The order of the levels of a one-electron model of Zn⁸⁺

In the continuum in three dimensions, H = −½∇² + V(r) in atomic units, with V(r) = −(9 + 21/(1 + 3.5(e^(1.4r) − 1)))/r. The parameters are round model values. A level's label starts with its number of radial nodes plus ℓ + 1. In what order do the bound levels come, as 22 spin-½ particles fill them, and how short a proof does each step have?

Bounds are rounded outwards (lower ones down, upper ones up), and each staircase's heights away from the curve that it bounds, sometimes with an extra margin. Gaps between levels come from the printed numbers.

At a fixed energy ε, w = √r times the radial function obeys w″ = Qw in the variable ln r, with Q = (ℓ + ½)² + 2r²(V − ε). By Sturm's theorem its zeros count the sector's levels below ε, and raising Q can only remove zeros. So a staircase above Q can prove that one level is below ε, and a staircase below Q that the next is above. The table lists consecutive levels from a validated integration, with the running number of states. It then gives the gap to the next level, between the middles of their intervals and relative to the lower one's binding energy, a separating ε, and the fewest steps found for the two staircases, with at most 60 each and round radii.

level | E between | states | gap | ε | steps
1s | −364.4 and −364.3 | 2 | 85% | −149 | 5 + 4
2s | −56.04 and −56.03 | 4 | 7.6% | – | none found
2p | −51.76 and −51.75 | 10 | 71% | −33 | 7 + 6
3s | −14.87 and −14.86 | 12 | 10% | – | none found
3p | −13.35 and −13.34 | 18 | 20% | −11.5 | 22 + 17
3d | −10.72 and −10.71 | 28 | 47% | −9 | 11 + 10
4s | −5.711 and −5.710 | 30 | 9.6% | – | none found
4p | −5.161 and −5.160 | 36 | 18% | −4.7 | 39 + 18
4d | −4.257 and −4.256 | 46 | – | – | –
In this model the 22 particles leave six places free in 3d.

Three of these pairs of staircases are written out below. On a step of height ±k², let a be k times its length in ln r. Then y = w′/w becomes k(y + k tanh a)/(k + y tanh a) for +k², and k(y − k tan a)/(k + y tan a) for −k². A finite first step starts w at y = k, and the last step adds a zero if it's entered with y < −k. A wall is an infinitely high step, which starts w at zero or ends the count. Each row gives the radius where a step ends, its height (proved in interval arithmetic), a, the new y and the zeros so far. The proof itself uses unrounded a and y.

For 2p < −33, Q = 3(0.75 − 6r + 22r² − 28r/(7e^(1.4r) − 5)), and a staircase above Q must give at least one zero:
r | height | a | y | zeros
0.045 | 2.26 | – | 1.503 | 0
0.081 | 0.04 | 0.1176 | 0.8123 | 0
0.12 | −1.17 | 0.4251 | 0.2407 | 0
0.275 | −2.03 | 1.182 | −2.290 | 0
0.37 | 0.03 | 0.05140 | −7.102 | 0
0.62 | 12 | 1.788 | 4.077 | 1
∞ | wall | – | – | 1

For 3s > −33, Q = 0.25 − 18r + 66r² − 84r/(7e^(1.4r) − 5), and a staircase below Q must give at most two zeros:
r | height | a | y | zeros
0.00285 | 0.08 | – | 0.2828 | 0
0.0081 | −0.22 | 0.4899 | 0.02474 | 0
0.0165 | −0.67 | 0.5824 | −0.5043 | 0
0.031 | −1.38 | 0.7408 | −2.599 | 0
0.47 | −4.66 | 5.869 | −1.079 | 2
∞ | 1.73 | – | k ≈ 1.315 | 2

For 3p < −11.5, Q = 2.25 − 18r + 23r² − 84r/(7e^(1.4r) − 5), and a staircase above Q must give at least two zeros:
r | height | a | y | zeros
0.0205 | 2.26 | – | 1.503 | 0
0.034 | 1.11 | 0.5330 | 1.189 | 0
0.045 | 0.45 | 0.1880 | 0.9884 | 0
0.057 | −0.05 | 0.05286 | 0.7915 | 0
0.069 | −0.55 | 0.1417 | 0.5951 | 0
0.081 | −1.02 | 0.1619 | 0.3923 | 0
0.094 | −1.45 | 0.1792 | 0.1645 | 0
0.11 | −1.88 | 0.2155 | −0.1322 | 0
0.125 | −2.37 | 0.1968 | −0.4468 | 0
0.145 | −2.78 | 0.2475 | −0.9311 | 0
0.17 | −3.28 | 0.2881 | −1.732 | 0
0.31 | −3.82 | 1.174 | 5.736 | 1
0.5 | −5.6 | 1.131 | 0.1143 | 1
0.57 | −5.07 | 0.2950 | −0.5613 | 1
0.64 | −4.27 | 0.2394 | −1.141 | 1
0.71 | −3.22 | 0.1863 | −1.681 | 1
0.79 | −1.72 | 0.1400 | −2.277 | 1
0.89 | 0.59 | 0.09155 | −3.026 | 1
1 | 3.66 | 0.2229 | −3.990 | 1
1.2 | 10.68 | 0.5958 | −6.453 | 1
1.7 | 36.1 | 2.093 | 14.95 | 2
∞ | wall | – | – | 2

For 3d > −11.5, Q = 6.25 − 18r + 23r² − 84r/(7e^(1.4r) − 5), and a staircase below Q must give no zeros:
r | height | a | y | zeros
0.087 | 2.34 | – | 1.530 | 0
0.12 | 1.34 | 0.3723 | 1.321 | 0
0.145 | 0.71 | 0.1595 | 1.165 | 0
0.17 | 0.17 | 0.06558 | 1.006 | 0
0.195 | −0.29 | 0.07389 | 0.8487 | 0
0.22 | −0.69 | 0.1002 | 0.6939 | 0
0.25 | −1.07 | 0.1322 | 0.5108 | 0
0.285 | −1.42 | 0.1561 | 0.3028 | 0
0.32 | −1.67 | 0.1497 | 0.1042 | 0
0.51 | −1.91 | 0.6441 | −0.8837 | 0
0.58 | −1.56 | 0.1606 | −1.227 | 0
0.65 | −0.98 | 0.1128 | −1.558 | 0
0.73 | −0.14 | 0.04343 | −1.921 | 0
0.83 | 1.12 | 0.1359 | −2.356 | 0
0.95 | 3.14 | 0.2393 | −2.821 | 0
1.15 | 6.19 | 0.4753 | −3.451 | 0
∞ | 12.74 | – | k ≈ 3.569 | 0

For 3d < −9, Q = 6.25 − 18r + 18r² − 84r/(7e^(1.4r) − 5), and a staircase above Q must give at least one zero:
r | height | a | y | zeros
0.11 | 6.26 | – | 2.502 | 0
0.175 | 1.57 | 0.5818 | 1.544 | 0
0.23 | −0.07 | 0.07231 | 1.072 | 0
0.29 | −1.08 | 0.2409 | 0.6513 | 0
0.36 | −1.88 | 0.2965 | 0.2030 | 0
0.61 | −2.48 | 0.8305 | −1.333 | 0
0.73 | −1.54 | 0.2229 | −2.133 | 0
0.88 | 0.46 | 0.1267 | −3.392 | 0
1.1 | 4.89 | 0.4934 | −7.966 | 0
1.7 | 25.65 | 2.205 | 5.650 | 1
∞ | wall | – | – | 1

For 4s > −9, Q = 0.25 − 18r + 18r² − 84r/(7e^(1.4r) − 5), and a staircase below Q must give at most three zeros:
r | height | a | y | zeros
0.0032 | 0.06 | – | 0.2449 | 0
0.0084 | −0.24 | 0.4728 | −0.004480 | 0
0.016 | −0.66 | 0.5235 | −0.4749 | 0
0.03 | −1.37 | 0.7358 | −2.426 | 0
0.094 | −3.93 | 2.264 | −0.01612 | 1
0.145 | −5.39 | 1.006 | −3.723 | 1
0.85 | −8.88 | 5.270 | 0.3513 | 3
1.1 | −6.01 | 0.6321 | −1.307 | 3
1.4 | −1.12 | 0.2552 | −2.335 | 3
∞ | 7.69 | – | k ≈ 2.773 | 3